Choosing moments to bound the energy of a seven-site cluster with 14 bonds in the extended Hubbard model

The seven sites have one orbital each, and the 14 bonds are 1–2–…–7, 1–3, 1–4, 1–5, 1–6, 1–7, 3–6, 3–7 and 5–7. The Hamiltonian is H = −t Σ hᵢⱼ + U Σ nᵢ↑nᵢ↓ + V Σ (nᵢ − 1)(nⱼ − 1), where hᵢⱼ = Σσ (c†ᵢσ cⱼσ + h.c.) hops along a bond. Here t = 1, U = 8 and V = 1.5 on the bonds, so energies are in units of t.

E₀ is the lowest energy of this finite lattice model with five electrons. Which of eight families of constraints raise a lower bound on it most cheaply?

Bounds are rounded outwards (lower ones down, upper ones up), and in the table of candidates, shares between 1.5% and 2% are rounded down. Unless stated otherwise, gaps and percentages come from the printed numbers.

The one-electron levels are −4.261, −0.784, −0.330, 0.515, 1, 1.478 and 2.381, so five free electrons leave an open shell, with one in the orbital at −0.330, at a total of −10.42. With the interaction, the best determinant found gives E₀ ≤ −5.373, and a Lanczos vector of spin 1/2 over 735 determinants gives E₀ ≤ −6.447. Their difference, 1.074, serves as the correlation energy.

A ground state chosen with total Sᶻ = ½ makes the matrix ⟨A†B⟩ positive semidefinite for A, B in any list of operators, and has ⟨A†(Σnᵢ − 5)⟩ = ⟨A†(Sᶻ − ½)⟩ = 0, so the least ⟨H⟩ under these conditions is a lower bound. The first list has 1, cᵢσ, nᵢ, nᵢ↑nᵢ↓, cᵢ↑cᵢ↓, the spins Sᵢ and their adjoints. Averaging over the symmetry (6↔7) leaves 223 unknown moments, and the bound is −10.549. No state has the optimal moments found. They make site 1 empty, single and double with probabilities p₀ = 0.327, p₁ = 0.673 and p₂ = 0.000, for which Cauchy–Schwarz limits √(⟨h₁₂⟩² + ⟨h₁₃⟩² + ⟨h₁₄⟩² + ⟨h₁₅⟩² + ⟨h₁₆⟩² + ⟨h₁₇⟩²) to √(8p₁)(√p₀ + √p₂) = 1.33, yet they have √(0.860² + 1.090² + 1.000² + 0.528² + 0.399² + 0.399²) = 1.88.

At site 4 the equations of motion are
  [c₄↑, H] = −c₁↑ − c₃↑ − c₅↑ + 8n₄↓c₄↑ + φc₄↑,
  [n₄↓c₄↑, H] = 8n₄↓c₄↑ + φn₄↓c₄↑ − (n₄↓c₁↑ − S⁻₄c₁↓ + c†₁↓c₄↑c₄↓) − (n₄↓c₃↑ − S⁻₄c₃↓ + c†₃↓c₄↑c₄↓) − (n₄↓c₅↑ − S⁻₄c₅↓ + c†₅↓c₄↑c₄↓),
where φ = 1.5(n₁ − 1) + 1.5(n₃ − 1) + 1.5(n₅ − 1) is the potential of the other sites.
They suggest some of these eight candidates, each taken together with adjoints, spin-rotated images and i ↔ j:
- Hubbard operators: nᵢ↓cᵢ↑ on the 7 sites
- bond hops: c†ᵢσ cⱼσ′ on the 14 bonds
- spin-dressed electrons: Sᶻᵢcⱼ↑ + S⁻ᵢcⱼ↓ on the 14 bonds
- pair-dressed holes: c†ⱼ↓cᵢ↑cᵢ↓ on the 14 bonds
- exchange operators: Sᵢ·Sⱼ on the 14 bonds
- spin twists: Sᵢ×Sⱼ on the 14 bonds
- distant spin dressings: Sᶻᵢcₖ↑ + S⁻ᵢcₖ↓ on the 7 pairs i, k two bonds apart
- two-site density matrices: ρ ⪰ 0 on the 14 bonds

Each round tries every candidate left. The table gives the share of the remaining gap that it closes, and in brackets the moments that it adds. Of those that close at least 2% and a third of the round's largest share, the best per added moment is kept. A row ends when its family is kept. We stop after six rounds. Figures for sets whose bounds aren't printed use unrounded values.

candidate | round 1 | round 2 | round 3 | round 4 | round 5 | round 6
Hubbard operators | 40% (94) | 39% (30)
bond hops | 63% (788) | 43% (746) | 35% (746)
spin-dressed electrons | 0.4% (693) | 5% (629) | 25% (772) | 30% (571) | 27% (897)
pair-dressed holes | 33% (559) | 15% (517) | 4% (699) | 4% (532) | 6% (846) | 17% (1127)
exchange operators | 0% (184) | 0.1% (184) | 0.1% (184) | 1% (422) | 1.5% (395) | 3% (146)
spin twists | 0% (165) | 0.3% (165) | 0.3% (165) | 1% (592) | 1% (548) | 1.5% (264)
distant spin dressings | 0.2% (220) | 0.1% (220) | 10% (272) | 15% (205)
two-site density matrices | 38% (64)

round | added | moments | largest block | seconds for the kept set | E₀ ≥ | gap/correlation energy
1 | two-site density matrices | 287 | 17 | 0.2 | −8.980 | 236%
2 | Hubbard operators | 317 | 17 | 0.3 | −7.980 | 143%
3 | bond hops | 1063 | 59 | 1.3 | −7.442 | 93%
4 | distant spin dressings | 1268 | 59 | 2.3 | −7.295 | 79%
5 | spin-dressed electrons | 2165 | 59 | 8.3 | −7.066 | 58%
6 | pair-dressed holes | 3292 | 64 | 19 | −6.958 | 48%

The spin-dressed electrons work together with the Hubbard operators: they raise the bound by 0.137 in round 2, but by 0.378 in round 3. Once the Hubbard operators are in, the gain from pair-dressed holes falls from 0.381 to 0.067. Leaving one family out of the final set multiplies its gap by 1.05 (two-site density matrices), 1.57 (Hubbard operators), 1.98 (bond hops), 1.17 (distant spin dressings), 1.57 (spin-dressed electrons) and 1.21 (pair-dressed holes).

Here are some uncertified moments of the optima found, beside the symmetry-averaged trial state's. Some spin correlations are left out.

moment | round 1 | round 2 | round 6 | trial state
⟨n₁⟩ | 0.763 | 0.761 | 0.728 | 0.681
⟨n₂⟩ | 0.669 | 0.660 | 0.655 | 0.670
⟨n₃⟩ | 0.774 | 0.745 | 0.755 | 0.768
⟨n₄⟩ | 0.719 | 0.733 | 0.736 | 0.795
⟨n₅⟩ | 0.787 | 0.722 | 0.714 | 0.716
⟨n₁↑n₁↓⟩ | 0.017 | 0.059 | 0.045 | 0.046
⟨n₂↑n₂↓⟩ | 0.006 | 0.007 | 0.012 | 0.019
⟨n₃↑n₃↓⟩ | 0.025 | 0.048 | 0.044 | 0.041
⟨n₄↑n₄↓⟩ | 0.003 | 0.015 | 0.015 | 0.015
⟨n₅↑n₅↓⟩ | 0.005 | 0.031 | 0.034 | 0.038
⟨h₁₂⟩ | 0.760 | 0.813 | 0.745 | 0.805
⟨h₁₃⟩ | 0.847 | 0.797 | 0.763 | 1.050
⟨h₁₄⟩ | 0.833 | 0.771 | 0.743 | 0.615
⟨h₁₅⟩ | 0.647 | 0.662 | 0.510 | 0.312
⟨h₁₆⟩ | 0.534 | 0.421 | 0.396 | 0.449
⟨S₁·S₂⟩ | – | – | −0.077 | −0.066
⟨S₁·S₃⟩ | – | – | −0.167 | −0.245
⟨S₁·S₄⟩ | – | – | −0.144 | −0.105
⟨S₁·S₅⟩ | – | – | −0.082 | −0.026

The mean occupations per one-electron orbital, each rounded on its own, are:

level | round 1 | round 2 | round 6 | trial state
−4.261 | 1.987 | 1.929 | 1.841 | 1.835
−0.784 | 1.574 | 1.461 | 1.434 | 1.602
−0.330 | 0.982 | 1.091 | 1.010 | 0.974
0.515 | 0.241 | 0.314 | 0.333 | 0.231
1.000 | 0.140 | 0.118 | 0.176 | 0.135
1.478 | 0.071 | 0.078 | 0.150 | 0.128
2.381 | 0.004 | 0.010 | 0.057 | 0.094

With the multipliers checked in interval arithmetic, the families kept give −6.958 ≤ E₀ ≤ −6.447. For other values of V, here is the bracket with the first list and Hubbard operators, and the share of it that one more family closes.

V | 0 | 1 | 2 | 4 | 8
E₀ ≤ | −7.217 | −6.650 | −6.317 | −11.801 | −34.099
E₀ ≥ | −8.235 | −8.615 | −9.260 | −14.830 | −36.413
bond hops | 23% | 49% | 55% | 93% | 98%
spin-dressed electrons | 70% | 35% | 18% | 3% | 13%
pair-dressed holes | 14% | 19% | 17% | 22% | 26%
exchange operators | 0% | 0% | 0% | 0% | 1%
spin twists | 0% | 0% | 0% | <0.1% | 2%
distant spin dressings | 55% | 22% | 10% | 2% | 8%
two-site density matrices | 20% | 37% | 36% | 49% | 72%